Onsager's bound for 24 ions in an anisotropic harmonic trap

24 classical point ions move in three dimensions, each of charge q = 1. A pair at distance r has the energy qq′/r, and the trap gives each particle (x² + y² + 16z²)/2. Enclose the lowest energy E₀.

Bounds are rounded outwards (lower ones down, upper ones up), and the balanced spring constants down. Gaps come from the printed bounds.

Onsager's idea is to smear each charge over a ball of radius a. By Newton's theorem that can only lower the repulsions, and it adds the self-energy 3q²/(5a). The result is a charged fluid, whose energy is convex in its density, so it can't lie below the fluid's equilibrium.

The fluid. A uniform ellipsoid with charge Q = 24 cancels the trap if its semi-axes have the product 3Q/18 = 4 and its depolarizing factors are 1/18, 1/18 and 8/9. The semi-axes X, Y, Z = 3.7186, 3.7186, 0.2893 balance spring constants of 0.9999, 0.9999, 15.9981, just below the true ones, which keeps the bound valid. Its energy is 0.9Q² R_F(X², Y², Z²) = 518.4 × 0.402694 ≈ 208.757, with Carlson's elliptic integral.

Smearing also raises a particle's trap energy by (9/5)qa². The two costs are least at a³ = (1/6)q, when the ball has the fluid's density, and then total 0.9q²/a. So a = 0.5503, and with the unrounded a each particle costs 1.63541. Subtracting 39.250 gives E₀ ≥ 169.50.

The best of 300 numerical descents gives 169.50 ≤ E₀ ≤ 174.80. Smearing adds 1.454 to each of its second moments Σqx², which the table compares with the fluid's.
axis | fluid's edge | farthest particle | fluid's moment | crystal's | smeared crystal's
x | 3.72 | 2.79 | 66.37 | 58.23 | 59.68
y | 3.72 | 2.75 | 66.37 | 58.30 | 59.75
z | 0.29 | 0.00 | 0.4017 | 0 | 1.454

Overlapping balls account for under 0.1% of the gap (uncertified, from unrounded values): 5 pairs within 1.10, the closest at 1.07. The rest is the smeared crystal's energy above the fluid's. Relative to the correlation energy, 33.96, by which the crystal undercuts the 208.757 of the fluid, the gap is 16%. Other shapes, each at its best size, do no better:
smearing | lower bound | gap
hollow spheres | 167.54 | 21%
Gaussian clouds | 168.17 | 20%

By the virial theorem the trap holds a third of E₀, so in any ground state its energy is between 56.50 and 58.27.